Three proposed lower bounds for masses 2, 1 and 1 and charges −1, −1 and 3/2

In the 3D continuum (ħ = 1), three particles with masses 2, 1 and 1 and charges −1, −1 and 3/2 have
H = p₁²/4 + p₂²/2 + p₃²/2 + 1/r₁₂ − 3/(2r₁₃) − 3/(2r₂₃).
E is the bottom of the spectrum at zero total momentum, with no exchange symmetry imposed.
Test these claims.
(a) With reduced masses the bare state is exp(−r₁₃ − 3r₂₃/4), where ⟨r₁₂⟩ ≤ 2.573. Bazley's projection gives E ≥ −21/16 + min(1/2.573, 27/64).
(b) Particle 1 has at least −3/4, and screens particle 2's attraction from 3/2 to 1/2, so E ≥ −3/4 − (1/2)·(1/2)²/2.
(c) p₃² = (p₁ + p₂)² ≤ 2p₁² + 2p₂² decouples the particles, with masses 0.4 and 1/3. Dropping the repulsion, E ≥ −0.4·(3/2)²/2 − (1/3)·(3/2)²/2.

Final and intermediate bounds are rounded outwards (lower ones down, upper ones up) unless marked otherwise, with their coefficients rounded in the safe direction and the masses around a fixed centre up. The gap comes from the printed bounds.

1. A trial state. Any state's mean energy bounds E from above. Put r₁₂ = x + y, r₁₃ = x + z, r₂₃ = y + z, with volume r₁₂r₁₃r₂₃ dx dy dz. For the weight exp(−αx − βy − γz), let Π = αβγ. In units of 1/Π³, the overlap (the integral of 1) is 2(α + β + γ)(αβ + αγ + βγ) − 4Π, and the integral of 1/r₁₂ is 2α²β² + (α + β + γ)Π. By parts, ψ = e^(−F) has ⟨p²⟩ = ⟨∇²F⟩/2. Take ψ = exp(−r₁₂/2 − 5r₁₃ − 2r₂₃).
ψ² has (α, β, γ) = (11, 5, 14), Π = 770 and overlap 2·30·279 − 4·770 = 13660. 1/r₁₂ gives 2·55² + 23100 = 29150, 1/r₁₃ gives 2·154² + 23100 = 70532 and 1/r₂₃ gives 2·70² + 23100 = 32900.
Then p₁² gives (1/2)·29150 + 5·70532 = 367235, p₂² gives (1/2)·29150 + 2·32900 = 80375 and p₃² gives 5·70532 + 2·32900 = 418460. The kinetic energy is (1/4)·367235 + (1/2)·80375 + (1/2)·418460 = 1364905/4 and the net attraction is −29150 + (3/2)·70532 + (3/2)·32900 = 125998.
Multiplying the exponents by λ gives ⟨H⟩ ≤ 24.980λ² − 9.2238λ. At λ ≈ 0.1846, E ≤ −9.2238²/(4·24.980) ≤ −0.8514.

2. A bound that holds. Since p₃² = (p₁ + p₂)² = 0.18p₁² − 9p₂²/41 + (50/41)(0.82p₁ + p₂)², the kinetic energy is at least that of masses 1.48 and 1.29 around a fixed centre. Without 1/r₁₂ the ground state is exp(−2.22r₁₃ − 1.935r₂₃), at −1.665 − 1.45125 = −3.11625, and the next level is 1.0884375 higher. The bare ground state has ⟨r₁₂⟩ = 3/4.44 + 3/3.87 − (3·2.22² + 7·2.22·1.935 + 3·1.935²)/(2·4.155³) ≤ 1.060, so by Cauchy–Schwarz 1/r₁₂ is at least 1/1.060 times its projector. That lifts this one state and leaves the next level where it is.
E ≥ −3.11625 + min(1/1.060, 1.0884375) ≥ −2.1729.

3. The claims.
(a) comes to about −0.9238, which the bounds here don't decide. The argument fails. That state isn't an eigenfunction without repulsion. The term p₁·p₂ takes both signs, and a correlated state can make it negative.
(b) comes to −0.8125, and is false: the trial state lies at least 0.0389 below it. By Newton's theorem 1/r₂₃ is the most that a spherical cloud can repel, so this is an upper bound.
(c) comes to −0.825, and is false: the trial state lies at least 0.0264 below it. That raises the kinetic energy, where a lower bound has to lower it.

Result: −2.1729 ≤ E ≤ −0.8514. The gap is 155% of the trial state's total binding, 0.8514.